The monomer–dimer gas on a two-dimensional net with coordination 6 and 7

The infinite net has sites A, B and C in each cell (r₁,r₂). The bonds are A–A(0,1), A–B, A–B(0,−1), A–B(0,1), A–C(−1,−1), A–C(−1,1), B–B(0,1), B–C(0,−1), B–C(0,1), C–C(0,1) and their translates, where a bare letter means cell 0. Dimers cover bonds, no two sharing a site, with activity z = 1/4. Bound the pressure p = lim (ln Z)/N per site.

Bounds are rounded outwards (lower ones down, upper ones up). Gaps and percentages come from the printed numbers.

By Heilmann–Lieb the matching polynomial's roots are real, with squares x ≤ 4(7 − 1) = 24. So p is the mean of g(x) = ½ ln(1 + (1/4)x), whose derivatives alternate in sign. By Godsil, ⟨xᵏ⟩ counts closed walks of length 2k on the tree of self-avoiding paths.

From A or B, the paths of 1, 2, … steps number 7, 40, 214, 1122, 5830, and the closed walks of 2, 4, … steps 7, 7² + 5×6 + 2×5 = 89, 7³ + 2×7×40 + 5×6² + 2×5² + 214 = 1347, then 22159 and 382767.
From C, the paths of 1, 2, … steps number 6, 34, 198, 1034, 5350, and the closed walks of 2, 4, … steps 6, 6² + 4×6 + 2×5 = 70, 6³ + 2×6×34 + 4×6² + 2×5² + 198 = 1016, then 16394 and 280936.
With four rings of 3 bonds per cell, the mean first departs from that on the tree of all non-reversing paths at k = 3: 3734/3 − 6×4/3 = 3710/3.

For k = 0, 1, …, the moments mₖ = ⟨xᵏ⟩ begin 1, 20/3, 248/3, 3710/3, 60712/3, 1046470/3, 18654314/3, 340428458/3. The means of (24 − x)xᵏ begin 52/3, 232/3, 2242/3, 28328/3, 410618/3, 6460966/3.

A Gauss, Radau or Lobatto rule replaces the spectrum by a few weighted nodes with the same moments up to order K, fixing none, one or both ends of x's range as nodes. The others are the roots of a polynomial that is orthogonal under the weight which vanishes at those ends. The rule integrates a Hermite interpolant of g, whose remainder has one sign, so rules with a node at 0 give lower bounds and the others upper bounds.
K = 1: Lobatto gives (13/18) g(0) + (5/18) g(24), so p ≥ 0.270.
   Gauss gives g(20/3), so p ≤ 0.491.
K = 2: Radau gives (43/93) g(0) + (50/93) g(62/5), so p ≥ 0.379.
   Radau gives (338/381) g(58/13) + (43/381) g(24) ≈ 0.3323 + 0.1098, so p ≤ 0.443.
K = 3: Lobatto gives 0.3888 g(0) + 0.5582 g(1121/116) + (529/9978) g(24) ≈ 0 + 0.3429 + 0.0516, so p ≥ 0.394.
   Gauss, from the roots of 172x² − 3085x + 6348, gives 0.6744 g(2.371) + 0.3256 g(15.56) ≈ 0.1570 + 0.2584, so p ≤ 0.416.
K = 4: Radau, from the roots of 3174x² − 73540x + 323119, gives 0.2947 g(0) + 0.4847 g(5.892) + 0.22056 g(17.277) ≈ 0 + 0.2194 + 0.1843, so p ≥ 0.4037.
   Radau, from the roots of 15690x² − 238228x + 386383, gives 0.60435 g(1.846) + 0.36995 g(13.34) + 0.025695 g(24) ≈ 0.1147 + 0.2713 + 0.0250, so p ≤ 0.4110.
K = 5: Lobatto, from the roots of 386383x² − 7938000x + 29532493, gives 0.2635 g(0) + 0.46122 g(4.879) + 0.26274 g(15.665) + 0.012520 g(24) ≈ 0 + 0.18389 + 0.20921 + 0.01218, so p ≥ 0.4052.
   Gauss, from the roots of 285709x³ − 8123700x² + 56060879x − 55506790, gives 0.48810 g(1.1852) + 0.351056 g(8.96638) + 0.16084 g(18.282) ≈ 0.06333 + 0.20643 + 0.13812, so p ≤ 0.4079.

Gaps are relative to the last row's midpoint, p ≈ 0.407, and K = 9 is skipped.
K | p ≥ | p ≤ | gap/p
6 | 0.40639 | 0.40736 | 0.24%
7 | 0.40659 | 0.40696 | 0.091%
8 | 0.40674 | 0.40689 | 0.037%
10 | 0.406795 | 0.406816 | 0.0052%
These rules and 10 exact moments took 2 s. The Mayer series begins 5/6 − 31/24 + 1855/576 − 7589/768 ≈ −7.119, with growing terms. Over a range of z, K = 8 gives:
z | p ≥ | p ≤
1/16 | 0.156810 | 0.156811
1/8 | 0.261182 | 0.261191
1/4 | 0.40674 | 0.40689
1/2 | 0.5931 | 0.5944
1 | 0.8147 | 0.8210
5/2 | 1.146 | 1.174

The covered share of the sites is ρ = ⟨zx/(1 + zx)⟩. Its derivatives in x alternate too, and the rules without the top node are Padé approximants. These are the first few.
ρ ≤ 20z/(3 + 20z) = 0.6250
ρ ≥ 100z/(15 + 186z) ≥ 0.4065
ρ ≤ (3440z + 19044z²)/(516 + 9255z + 19044z²) ≤ 0.5101
ρ ≥ (63480z + 683648z²)/(9522 + 220620z + 969357z²) ≥ 0.4678
K = 10 gives 0.48075 ≤ ρ ≤ 0.48094. The Bethe approximation, which ignores rings, gives p ≈ 0.40710, and that lies 0.070% of p above the upper bound.